Band bottom of a rectangular array of quantum dots with plane group p2mg

A particle in the infinite continuum has H = −∇²/(4π²) + V. The cell is spanned by perpendicular vectors of lengths 1 and 1.25. With centres in fractional coordinates, V = −3 in discs of radius 0.29 centred at (1/4, 0.35) and (3/4, 0.65); and V = 0 elsewhere. Bound its least energy E₀.

Bounds are rounded outwards (lower ones down, upper ones up), and each term in a sum's upper bound is rounded up. Percentage widths come from the printed numbers.

The discs fill f = 2×π×0.29²/1.25 ≈ 0.42273 of the cell. So ⟨V⟩ ≈ −1.2682, its variance is σ² ≈ 2.1963, and −3 ≤ E₀ ≤ −1.268. Wave vectors are listed in the reciprocal basis, so exp(2πi G·r) is periodic for integers G = (h, j), and |G|² = h² + 0.64j². The ground state is periodic, and every wave but the constant has kinetic energy t = |G|² ≥ 0.64. Temple's bound fails, since 0.64 − 3 doesn't exceed ⟨V⟩. Capping all those t at 0.64 lowers H to 0.64 + V minus 0.64 times the projector on the constant. So E is a lower bound if 0.64 + V − E is positive, with harmonic mean at least 0.64. At E = −2.665 that mean is 1/(0.42273/0.305 + 0.57727/3.305) ≈ 0.6408.

The Fourier coefficients are V(G) = V f F S, where F = 2J₁(x)/x at x = 2π|G| × radius, and S is the mean of exp(−2πi G·r) over the centres. Let w sum |V(G)|² over a set of equivalent G, so that by Parseval the w total σ². Among the first shells, it vanishes for (1, 0). Off the constant, H ≥ t − 3, so by the Schur complement any E below −2.36 with Σ w/(t − 3 − E) ≤ ⟨V⟩ − E is a lower bound. Try E = −2.973, with F and w calculated from unrounded values:

G | count | t | x | F | S | w | w/(t − 0.027) ≤
(0, 1) | 2 | 0.64 | 1.46 | 0.757 | −0.588 | 0.636662 | 1.0387
(1, 1) | 4 | 1.64 | 2.33 | 0.457 | −0.809 | 0.88098 | 0.5462
(0, 2) | 2 | 2.56 | 2.92 | 0.254 | −0.309 | 0.01978 | 0.0079
(1, 2) | 4 | 3.56 | 3.44 | 0.095 | 0.951 | 0.05255 | 0.0149
(2, 0) | 2 | 4 | 3.64 | 0.042 | −1 | 0.005743 | 0.0015
(2, 1) | 4 | 4.64 | 3.92 | −0.019 | 0.588 | 0.000793 | 0.0002
(0, 3) | 2 | 5.76 | 4.37 | −0.089 | 0.951 | 0.02307 | 0.0041

The remaining 0.5767, or 26% of σ², has t ≥ 6.56 and adds at most 0.0883. The total, 1.7018, is under ⟨V⟩ − E ≥ 1.7048, so E₀ ≥ −2.973, which is worse than −2.665.

In real space, cut out a disc of radius 0.312 around each dot, with a free (Neumann) wall, which can only lower the energy. These don't overlap, and H ≥ 0 between them. At E = −2.652 the radial solution J₀(qr) has q ≈ 3.7065, no node, and u′/u ≈ −2.349 at r = 0.29. The outer solution, with decay rate 10.232 and no slope at the wall, has the lower value −2.350 there. Joined, they make a positive u with Hu ≥ Eu, so E₀ ≥ −2.652, which is better than −2.665.

Now keep all waves below t = Λ, and write [g] for a function's matrix in them. Schur's bound subtracts ([V²] − [V]²)/(Λ − 3 − E) from [V]. Capping the kinetic energy at Λ replaces [V] by [1/(Λ + V − E)]⁻¹ − Λ + E, since a positive g is at least [1/g]⁻¹. Either way, E is a lower bound if t plus that matrix has no eigenvalue below E.

waves | Λ | Ritz (upper) | Schur | capped | width/(⟨V⟩ − E₀) | time
1 | 0.640 | −1.26 | −3.40 | −2.67 | 148% | 4 ms
9 | 2.56 | −2.11 | −2.61 | −2.36 | 26% | 4 ms
23 | 6.56 | −2.197 | −2.285 | −2.264 | 7.1% | 5 ms
71 | 18.6 | −2.213 | −2.231 | −2.229 | 1.7% | 13 ms
199 | 51.6 | −2.2176 | −2.2209 | −2.2208 | 0.34% | 59 ms
603 | 153 | −2.21855 | −2.21914 | −2.21913 | 0.061% | 0.6 s

So −2.21913 ≤ E₀ ≤ −2.21855. The table's percentages take ⟨V⟩ − E₀ as 0.95035. From 71 waves on, the width falls about as Λ^−1.6. The Ritz state has kinetic energy 0.43, and 88% of its weight in the discs, which fill 42%.

Second-order perturbation theory has Σw/t ≈ 0.99478 + 0.53718 + 0.00773 + 0.01476 + 0.00144 + 0.00017 + 0.00401, plus at most 0.0880. Its energy, in [−2.917, −2.828], is provably too low.

At other strengths:

V scaled by | ⟨V⟩ | capped, one wave | E₀ from 199 waves
−1 | 1.268 | 0.238 | [0.4571, 0.4584]
0.25 | −0.317 | −0.509 | [−0.4110, −0.4107]
1 | −1.268 | −2.665 | [−2.2208, −2.2176]
4 | −5.073 | −11.639 | [−10.789, −10.772]